Band bottom of a rhombohedral array of quantum dots with space group R3̄m

A particle in the infinite continuum has H = −∇²/(4π²) + V. The cell is spanned by two unit vectors 120° apart and a perpendicular one of length 2, with extra translations (2/3, 1/3, 1/3) and (1/3, 2/3, 2/3). With centres in fractional coordinates, V = −2 in balls of radius 0.19 centred at (0, 0, 0.35) and (0, 0, 0.65); and V = 0 elsewhere. Bound its least energy E₀.

Bounds are rounded outwards (lower ones down, upper ones up), and each term in a sum's upper bound is rounded up. Percentage widths come from the printed numbers.

The balls fill f = 6×(4π/3)×0.19³/(2×√3/2) ≈ 0.09953 of the cell. So ⟨V⟩ ≈ −0.1991, its variance is σ² ≈ 0.3585, and −2 ≤ E₀ ≤ −0.199. Wave vectors are listed in the reciprocal basis, so exp(2πi G·r) is periodic for integers G = (h, j, l) with j + l − h divisible by 3, and |G|² = (4/3)[h² + hj + j² + 0.1875l²]. The ground state is periodic, and every wave but the constant has kinetic energy t = |G|² ≥ 19/12. Temple's bound fails, since 19/12 − 2 doesn't exceed ⟨V⟩. Capping all those t at 19/12 lowers H to 19/12 + V minus 19/12 times the projector on the constant. So E is a lower bound if 19/12 + V − E is positive, with harmonic mean at least 19/12. At E = −0.808 that mean is 1/(0.09953/(19/12 − 1.192) + 0.90047/(19/12 + 0.808)) ≈ 1.5851.

The Fourier coefficients are V(G) = V f F S, where F = 3(sin x − x cos x)/x³ at x = 2π|G| × radius, and S is the mean of exp(−2πi G·r) over the centres. Let w sum |V(G)|² over a set of equivalent G, so that by Parseval the w total σ². Off the constant, H ≥ t − 2, so by the Schur complement any E below −5/12 with Σ w/(t − 2 − E) ≤ ⟨V⟩ − E is a lower bound. Try E = −0.6, with F and w calculated from unrounded values:

G | count | t | x | F | S | w | w/(t − 1.4) ≤
(1, 0, 1) | 6 | 19/12 | 1.50 | 0.792 | −0.588 | 0.05149 | 0.2809
(0, 0, 3) | 2 | 2.25 | 1.79 | 0.714 | 0.951 | 0.03654 | 0.0430
(0, 1, 2) | 6 | 7/3 | 1.82 | 0.705 | −0.309 | 0.01127 | 0.0121
(1, 1, 0) | 6 | 4 | 2.39 | 0.535 | 1 | 0.06792 | 0.0262
(1, 0, 4) | 6 | 16/3 | 2.76 | 0.420 | −0.809 | 0.02739 | 0.0070
(0, 2, 1) | 6 | 67/12 | 2.82 | 0.400 | −0.588 | 0.0131 | 0.0032
(1, 1, 3) | 12 | 6.25 | 2.98 | 0.350 | 0.951 | 0.05278 | 0.0109
(2, 0, 2) | 6 | 19/3 | 3.00 | 0.344 | −0.309 | 0.00269 | 0.0006

The remaining 0.0953, or 27% of σ², has t ≥ 91/12 and adds at most 0.0155. The total, 0.3994, is under ⟨V⟩ − E ≥ 0.4009, so E₀ ≥ −0.6, which beats −0.808.

In real space, cut out a ball of radius 0.29 around each dot, with a free (Neumann) wall, which can only lower the energy. These don't overlap, and H ≥ 0 between them. At E = −0.678 the radial solution sin(qr)/r has q ≈ 7.224, no node, and u′/u ≈ −3.81 at r = 0.19. The outer solution, with decay rate 5.174 and no slope at the wall, has the lower value −3.82 there. Joined, they make a positive u with Hu ≥ Eu, so E₀ ≥ −0.678, which is no better than −0.6.

Now keep all waves below t = Λ, and write [g] for a function's matrix in them. Schur's bound subtracts ([V²] − [V]²)/(Λ − 2 − E) from [V]. Capping the kinetic energy at Λ replaces [V] by [1/(Λ + V − E)]⁻¹ − Λ + E, since a positive g is at least [1/g]⁻¹. Either way, E is a lower bound if t plus that matrix has no eigenvalue below E.

waves | Λ | Ritz (upper) | Schur | capped | width/(⟨V⟩ − E₀) | time
1 | 19/12 | −0.19 | −0.92 | −0.81 | 451% | 11 ms
15 | 4 | −0.26 | −0.46 | −0.42 | 116% | 8 ms
51 | 91/12 | −0.329 | −0.364 | −0.358 | 21% | 16 ms
155 | 16 | −0.3342 | −0.3445 | −0.3440 | 7.1% | 62 ms
391 | 30.25 | −0.3359 | −0.3398 | −0.3397 | 2.8% | 0.4 s
999 | 667/12 | −0.3367 | −0.3383 | −0.3382 | 1.1% | 4.1 s

So −0.3382 ≤ E₀ ≤ −0.3367. The table's percentages take ⟨V⟩ − E₀ as 0.1376. From 155 waves on, the width falls about as Λ^−1.5. The Ritz state has kinetic energy 0.20, and 27% of its weight in the balls, which fill 10%.

Second-order perturbation theory has Σw/t ≈ 0.0325 + 0.0162 + 0.0048 + 0.0170 + 0.0051 + 0.0023 + 0.0084 + 0.0004, plus at most 0.0126. Its energy, in [−0.299, −0.285], is provably too high.

At other strengths:

V scaled by | ⟨V⟩ | capped, one wave | E₀ from 391 waves
−1 | 0.199 | 0.090 | [0.1349, 0.1361]
0.25 | −0.050 | −0.069 | [−0.0561, −0.0559]
1 | −0.199 | −0.808 | [−0.3397, −0.3359]
4 | −0.796 | −6.608 | [−4.169, −4.089]